A particle in a floor plan of 16 rectangles

· · · A · ·
B C D E F G
H I J K L ·
· M N O P ·

The columns are 1, 2, 1, 2, 2 and 1 wide, and the rows, from the top, 3, 2, 4 and 1 high. Bound the lowest eigenvalue λ of the continuum −∇² in the lettered region, with ψ = 0 on its walls. Then bound the probabilities of some well-occupied rectangles.

Bounds, including those on probabilities, are rounded outwards (lower ones down, upper ones up). Gaps and the probabilities' ranges come from the printed bounds.

Enlarging the region lowers λ, so the enclosing 9×10 box gives λ ≥ π²(1/81 + 1/100) ≥ 0.2205. Rounding it into a disc of the same area 63 also lowers it (Faber–Krahn), so λ ≥ 2.4048²π/63 ≥ 0.2883. Along a wall-to-wall chord of length ℓ, the kinetic energy is at least π²/ℓ² per unit probability. Summed over the axis-parallel chords through a point, 1/ℓ² is 1/100 + 1/81 = 181/8100 in E; 1/100 + 1/64 = 41/1600 in K; 1/100 + 1/49 = 149/4900 in O; 1/81 + 1/49 = 130/3969 in C, D and F; 1/64 + 1/49 = 113/3136 in I, J and L; 1/81 + 1/36 = 13/324 in B; and no less in A, G, H, M, N and P. So λ ≥ 181π²/8100 ≥ 0.2205.

The inscribed 7×7 rectangle CDEFIJKLMNOP gives λ ≤ 2π²/49 ≤ 0.4029. A better trial state mixes the normalized ground states of two rectangles, each extended by zero: u₁ on CDEFIJKLMNOP (7×7, level 0.4029) and u₂ on BCDEFHIJKL (8×6, level 0.4284). Where they overlap, (∫uᵢuⱼ, ∫∇uᵢ·∇uⱼ) is (0.937, 0.334) for u₁u₂. These are rounded to the safe side, and ψ = 5u₁ + 3u₂ has ∫ψ² ≥ 62.11 and ∫|∇ψ|² ≤ 23.9481, so λ ≤ 0.3856.

Hersch's method gives each shared edge its own number p, and adds p∫ψ² over that edge to the energy on one side and −p∫ψ² on the other, which changes nothing in total. Each rectangle then separates into intervals with these Robin coefficients at their ends (∞ at walls), and λ is at least the lowest rectangle's level. The table gives each interval's two coefficients and its ground state, with rounded constants and coordinates measured within the rectangle, and adds up the exact levels, each rounded down.

rectangle | x ends: ground state | y ends: ground state | level ≥
A | (∞, ∞): sin(πx/2) | (−1.458, ∞): sinh(1.46(3−y)) | 2.4674 − 2.1245 = 0.3429
B | (∞, −0.918): sin(0.492x) | (−0.431, ∞): sin(0.317(2−y)) | 0.2420 + 0.1006 = 0.3426
C | (0.918, −0.214): sin(0.324x + 0.34) | (−0.33, ∞): sin(0.488(2−y)) | 0.1048 + 0.2383 = 0.3431
D | (0.214, −0.136): cos(0.218x − 0.78) | (−0.286, ∞): sin(0.543(2−y)) | 0.0476 + 0.2948 = 0.3424
E | (0.136, 0.447): cos(0.499x − 0.27) | (−0.285, 1.458): sin(0.308(2−y) + 0.21) | 0.2485 + 0.0948 = 0.3433
F | (−0.447, 1.624): sinh(0.279(2−x) + 0.17) | (−0.182, ∞): sin(0.649(2−y)) | −0.0777 + 0.4207 = 0.3430
G | (−1.624, ∞): sinh(1.46(1−x)) | (∞, ∞): sin(πy/2) | −2.1222 + 2.4674 = 0.3452
H | (∞, −0.989): sin(0.181x) | (∞, 0.431): sin(0.557y) | 0.0329 + 0.3105 = 0.3434
I | (0.989, −0.185): sin(0.375x + 0.36) | (1.048, 0.33): sin(0.450y + 0.41) | 0.1406 + 0.2021 = 0.3427
J | (0.185, −0.015): cos(0.398x − 0.44) | (0.918, 0.286): sin(0.430y + 0.44) | 0.1581 + 0.1848 = 0.3429
K | (0.015, 0.371): cos(0.396x − 0.038) | (0.941, 0.285): sin(0.431y + 0.43) | 0.1565 + 0.1859 = 0.3424
L | (−0.371, ∞): sin(0.429(2−x)) | (0.926, 0.182): sin(0.398y + 0.41) | 0.1838 + 0.1586 = 0.3424
M | (∞, −0.12): sin(0.701x) | (∞, −1.048): sinh(0.381y) | 0.4908 − 0.1454 = 0.3454
N | (0.12, −0.013): cos(0.319x − 0.36) | (∞, −0.918): sin(0.492y) | 0.1017 + 0.2420 = 0.3437
O | (0.013, 0.414): cos(0.411x − 0.032) | (∞, −0.941): sin(0.418y) | 0.1685 + 0.1749 = 0.3434
P | (−0.414, ∞): sin(0.353(2−x)) | (∞, −0.926): sin(0.468y) | 0.1246 + 0.2187 = 0.3433

Hence λ ≥ 0.3424, set by D, K and L. Subdividing tightens this. Each row below uses the optimal p on its grid for the lower bound, and Rayleigh–Ritz with piecewise biquadratic functions for the upper one. Graded parts grow as 1:3:5:… from both ends.

parts per side | numbers p | functions | lower | upper | gap/upper | time
1 | 22 | 45 | 0.3427 | 0.3519 | 2.6% | 6 ms
2 equal | 108 | 217 | 0.3446 | 0.3502 | 1.6% | 20 ms
4 equal | 472 | 945 | 0.3468 | 0.3496 | 0.80% | 30 ms
8 equal | 1968 | 3937 | 0.3480 | 0.3494 | 0.40% | 0.1 s
8 graded | 1968 | 3937 | 0.34864 | 0.34922 | 0.17% | 0.3 s
16 graded | 8032 | 16065 | 0.34902 | 0.34919 | 0.049% | 0.9 s

The certificate's 0.3424 closes 89% of the gap between Faber–Krahn's 0.2883 and the upper bound 0.34919.

Add a potential ±v where the ground state has probability P. As a trial state it gives λ(±v) ≤ λ ± vP, so with λ ≤ 0.34919, Hersch's lower bounds on λ(+v) and λ(−v) confine P.

place | v | λ(+v) ≥ | λ(−v) ≥ | proved range of P | best trial state
K | 0.05 | 0.36598 | 0.33096 | 33.5% to 36.5% | 35.0%
J | 0.05 | 0.35846 | 0.33905 | 18.5% to 20.3% | 19.4%
I | 0.05 | 0.35810 | 0.33886 | 17.8% to 20.7% | 19.2%
L | 0.05 | 0.35282 | 0.34470 | 7.2% to 9.0% | 8.1%